Proving Temple's hypothesis for ¹Σg⁺, ³Σu⁺ and ¹Σu⁺ in two electrons on six charges 3/4 (line, R = 2.5 bohr)

Two electrons move in the continuum around fixed point charges: X(1), X(2), X(3), X(4), X(5) and X(6) lie on a line in that order, with spacing R, where R = 2.5. In atomic units Ĥ = h₁ + h₂ + 1/r₁₂, with h = −∇²/2 − (3/4)/r_X(1) − (3/4)/r_X(2) − (3/4)/r_X(3) − (3/4)/r_X(4) − (3/4)/r_X(5) − (3/4)/r_X(6). Energies omit the Coulomb energy among the centres, 5·(9/16)/2.5 + 4·(9/16)/5 + 3·(9/16)/7.5 + 2·(9/16)/10 + (9/16)/12.5 = 1.9575. The point group is D∞h, of whose rotations about the z axis only multiples of 45° are used to sort the states. In each of the sectors ¹Σg⁺ (totally symmetric), ³Σu⁺ (transforming like z) and ¹Σu⁺, the levels are E₀ ≤ E₁ ≤ …, with each multiplet counted once. How much repulsion must a bound on E₁ keep for Temple's inequality to bound E₀?

Bounds are rounded outwards (lower ones and ρ down, upper ones up). Gaps and widths come from the printed numbers, and the gaps are rounded up.

For a normalized ψ of K symmetrized correlated Gaussians, λ = ⟨Ĥ⟩ is an upper bound and r = (Ĥ − λ)ψ is the residual. If λ < ρ ≤ E₁, then (Ĥ − E₀)(Ĥ − ρ) ≥ 0, which gives Temple's E₀ ≥ λ − ‖r‖²/(ρ − λ). Even with half its kinetic energy, h is certified to stay above −1.94. So with T the electrons' kinetic energy and any s > 0, Ĥ + c ≥ (T + s)/2 for c = 3.88 + s/2. Dividing the product by Ĥ + c discounts the residual's short wavelengths, and gives the weighted bound E₀ ≥ λ − μ(ρ + c)/(ρ − λ) for a certified μ ≥ 2⟨r|(T + s)⁻¹|r⟩. Both norms are rounded up far enough to cover the rounding of λ.

The states of h below −0.46 are counted by the eigenvalues above 1 of its Birman–Schwinger kernel. Expanding that in 2310 Sturmians, with a bound on the rest, shows that eigenvalue number 24 is at most 0.986, so there are only 23: 5×σg + 4×σu + 3×πu + 2×πg + δg + δu. Gaussian orbitals |i⟩ approximate those, and 3×σg + 2×σu + πg + πu more allow for correlation. Bounds on their residuals prove h ≥ Σ eᵢ|i⟩⟨i| − 0.46(1 − P), where P projects on all 32. These are the main ones used below, with their radius about the centre of charge, their mean inverse distance from each kind of centre (which shows where they sit) and their e:

orbital | √⟨r²⟩ | ⟨1/r_X(1)⟩ | ⟨1/r_X(2)⟩ | ⟨1/r_X(3)⟩ | e
1σg | 2.49 | 0.18 | 0.34 | 0.61 | −1.3353
1σu | 3.74 | 0.24 | 0.46 | 0.40 | −1.2235
2σg | 4.48 | 0.30 | 0.42 | 0.34 | −1.0984
2σu | 4.91 | 0.35 | 0.30 | 0.39 | −0.9607
1πu | 3.5 | 0.16 | 0.25 | 0.34 | −0.8192
3σg | 5.8 | 0.40 | 0.32 | 0.25 | −0.8011
1πg | 4.7 | 0.19 | 0.26 | 0.26 | −0.7169
4σg | 4.6 | 0.15 | 0.21 | 0.29 | −0.6787

Without repulsion a configuration has its bare energy, the sum of its e. A state with an electron outside P is only known to lie above −1.3353 − 0.46 = −1.7953, a ceiling on every bound from these orbitals. Bazley's projection restores part of the repulsion: by Cauchy–Schwarz, 1/r₁₂ is at least the operator that is (Q r₁₂ Q)⁻¹ on a set Q of configurations and 0 elsewhere, so that replacement lowers every level. A bound is set either by an eigenvalue of the matrix inside Q or by something left outside. Q starts from the lowest two configurations. Each later step adds the lowest one outside if that holds the bound down, and otherwise the one that gains most at that step. The first few give a certificate: with their bare energies D on a diagonal and a rounded matrix M ≥ Q r₁₂ Q, completing squares in D + M⁻¹ − x leaves as many negative ones as there are eigenvalues below x. That is done with the exact M⁻¹ and shown rounded, without terms under 0.0005, and rounding M and x can leave it a little below the table's row for the same configurations. The conclusions use each table's last row, and not these short certificates. Each table also shows how far below λ the two bounds on E₀ fall with that ρ, rounded up.

¹Σg⁺ has 8·9/2 (σg⊗σg) + 6·7/2 (σu⊗σu) + 4·5/2 (πu⊗πu) + 3·4/2 (πg⊗πg) + 1·2/2 (δg⊗δg) + 1·2/2 (δu⊗δu) = 75 configurations. With K = 256 (120 s), λ = −2.3666806, ‖r‖² = 0.00613, s = 0.5, c = 4.13 and μ = 4.90×10⁻⁶.

added to Q | its bare energy | ρ set by | ρ | ρ − λ | Temple gap | weighted gap
nothing |  | (1σu)² | −2.447 | −0.0803194 | no bound | no bound
(1σg)² | −1.3353 − 1.3353 = −2.6706 | 1σg 2σg | −2.434 | −0.0673194 | no bound | no bound
(1σu)² | −1.2235 − 1.2235 = −2.4470 | Q's matrix | −2.365 | 0.0016806 | 3.65 | 0.0051461
1σg 2σg | −1.3353 − 1.0984 = −2.4337 | (2σg)² | −2.197 | 0.1696806 | 0.0362 | 0.0000559
(2σg)² | −1.0984 − 1.0984 = −2.1968 | Q's matrix | −2.197 | 0.1696806 | 0.0362 | 0.0000559
1σg 4σg | −1.3353 − 0.6787 = −2.0140 | Q's matrix | −2.195 | 0.1716806 | 0.0358 | 0.0000553
(1πu)² | −0.8192 − 0.8192 = −1.6384 | Q's matrix | −2.194 | 0.1726806 | 0.0355 | 0.0000550
all 75 |  | Q's matrix | −2.186 | 0.1806806 | 0.0340 | 0.0000528

In this order it takes two configurations to lift ρ above λ. For the first three, with x = −2.199:

rows of M | rows of M⁻¹, to four decimals | diagonal of D + M⁻¹ − x
3.14  −1.02  0.99 | 0.3562  0.0588  −0.0590 | −0.1154
−1.02  4.60  −1.57 | 0.0588  0.2572  0.0783 | 0.0092
0.99  −1.57  4.41 | −0.0590  0.0783  0.2679 | 0.0332

The quadratic form is about −0.115(v₁ − 0.510v₂ + 0.511v₃)² + 0.0634(v₃ + 0.762v₂)² + 0.0024v₂². Outside Q nothing is below (2σg)² at −2.1968, so E₁ ≥ −2.199, against the table's −2.197.

³Σu⁺ has 8·6 (σg⊗σu) + 4·3 (πu⊗πg) + 1·1 (δg⊗δu) = 61 configurations. With K = 256 (100 s), λ = −2.3537466, ‖r‖² = 0.00536, s = 0.5, c = 4.13 and μ = 4.65×10⁻⁶.

added to Q | its bare energy | ρ set by | ρ | ρ − λ | Temple gap | weighted gap
nothing |  | 1σu 2σg | −2.322 | 0.0317466 | 0.169 | 0.0002649
1σg 1σu | −1.3353 − 1.2235 = −2.5588 | 1σu 2σg | −2.322 | 0.0317466 | 0.169 | 0.0002649
1σu 2σg | −1.2235 − 1.0984 = −2.3219 | 1σg 2σu | −2.296 | 0.0577466 | 0.0929 | 0.0001477
1σg 2σu | −1.3353 − 0.9607 = −2.2960 | Q's matrix | −2.145 | 0.2087466 | 0.0257 | 0.0000443
2σg 2σu | −1.0984 − 0.9607 = −2.0591 | Q's matrix | −2.138 | 0.2157466 | 0.0249 | 0.0000430
1σu 3σg | −1.2235 − 0.8011 = −2.0246 | Q's matrix | −2.136 | 0.2177466 | 0.0247 | 0.0000426
2σu 3σg | −0.9607 − 0.8011 = −1.7618 | Q's matrix | −2.135 | 0.2187466 | 0.0246 | 0.0000425
all 61 |  | Q's matrix | −2.132 | 0.2217466 | 0.0242 | 0.0000419

Dropping the repulsion already gives ρ > λ. For the first three, with x = −2.146:

rows of M | rows of M⁻¹, to four decimals | diagonal of D + M⁻¹ − x
5.07  −1.54  0.84 | 0.2162  0.0477  −0.0272 | −0.1966
−1.54  6.44  −0.95 | 0.0477  0.1703  0.0242 | −0.0056
0.84  −0.95  5.02 | −0.0272  0.0242  0.2083 | 0.0583

The quadratic form is about −0.197(v₁ − 0.243v₂ + 0.138v₃)² + 0.0621(v₃ + 0.284v₂)² + 0.0009v₂². Outside Q nothing is below 2σg 2σu at −2.0591, so E₁ ≥ −2.146, against the table's −2.145.

¹Σu⁺ has 8·6 (σg⊗σu) + 4·3 (πu⊗πg) + 1·1 (δg⊗δu) = 61 configurations. With K = 256 (120 s), λ = −2.2354307, ‖r‖² = 0.00877, s = 1, c = 4.38 and μ = 6.35×10⁻⁶.

added to Q | its bare energy | ρ set by | ρ | ρ − λ | Temple gap | weighted gap
nothing |  | 1σu 2σg | −2.322 | −0.0865693 | no bound | no bound
1σg 1σu | −1.3353 − 1.2235 = −2.5588 | 1σg 2σu | −2.296 | −0.0605693 | no bound | no bound
1σu 2σg | −1.2235 − 1.0984 = −2.3219 | Q's matrix | −2.234 | 0.0014307 | 6.13 | 0.0095248
1σg 2σu | −1.3353 − 0.9607 = −2.2960 | 2σg 2σu | −2.060 | 0.1754307 | 0.0500 | 0.0000840
2σg 2σu | −1.0984 − 0.9607 = −2.0591 | Q's matrix | −2.059 | 0.1764307 | 0.0498 | 0.0000836
1σu 3σg | −1.2235 − 0.8011 = −2.0246 | Q's matrix | −2.056 | 0.1794307 | 0.0489 | 0.0000823
1πu 1πg | −0.8192 − 0.7169 = −1.5361 | Q's matrix | −2.055 | 0.1804307 | 0.0487 | 0.0000819
all 61 |  | Q's matrix | −2.046 | 0.1894307 | 0.0463 | 0.0000783

In this order it takes two configurations to lift ρ above λ. For the first three, with x = −2.061:

rows of M | rows of M⁻¹, to four decimals | diagonal of D + M⁻¹ − x
3.03  −0.68  1.14 | 0.3672  0.0392  −0.0755 | −0.1306
−0.68  3.71  −1.38 | 0.0392  0.3058  0.0781 | 0.0449
1.14  −1.38  4.83 | −0.0755  0.0781  0.2472 | 0.0122

The quadratic form is about −0.131(v₁ − 0.301v₂ + 0.578v₃)² + 0.0567(v₂ + 0.978v₃)² + 0.0016v₃². Outside Q nothing is below 2σg 2σu at −2.0591, so E₁ ≥ −2.061, against the table's −2.060.

Below, E₀ is enclosed by λ and the smallest gap. Separate Ritz calculations bound E₁ from above. The width of E₀'s enclosure is given relative to the ionization energy (the ion's ground energy, from a separate trial function, less this level's upper bound: −1.335 + 2.366 = 1.031 for ¹Σg⁺, −1.335 + 2.353 = 1.018 for ³Σu⁺, −1.335 + 2.235 = 0.900 for ¹Σu⁺).

sector | leading configurations of E₀ → E₁ (uncertified) | E₀ | width | E₁ | E₁ − E₀
¹Σg⁺ | (1σg)² (59%) → (1σu)² (28%) | [−2.3667334, −2.3666806] | 0.0051% | [−2.186, −2.176] | [0.180, 0.191]
³Σu⁺ | 1σg 1σu (91%) → 1σu 2σg (78%) | [−2.3537885, −2.3537466] | 0.0041% | [−2.132, −2.128] | [0.221, 0.226]
¹Σu⁺ | 1σg 1σu (63%) → 1σu 2σg (27%) | [−2.2355090, −2.2354307] | 0.0087% | [−2.046, −2.032] | [0.189, 0.204]

The lowest triplet is ³Σu⁺, as the same methods give ³Σg⁺ ≥ −2.2195, ³Πu ≥ −1.9141, ³Πg ≥ −1.8650 and at least −1.7953 in every other sector.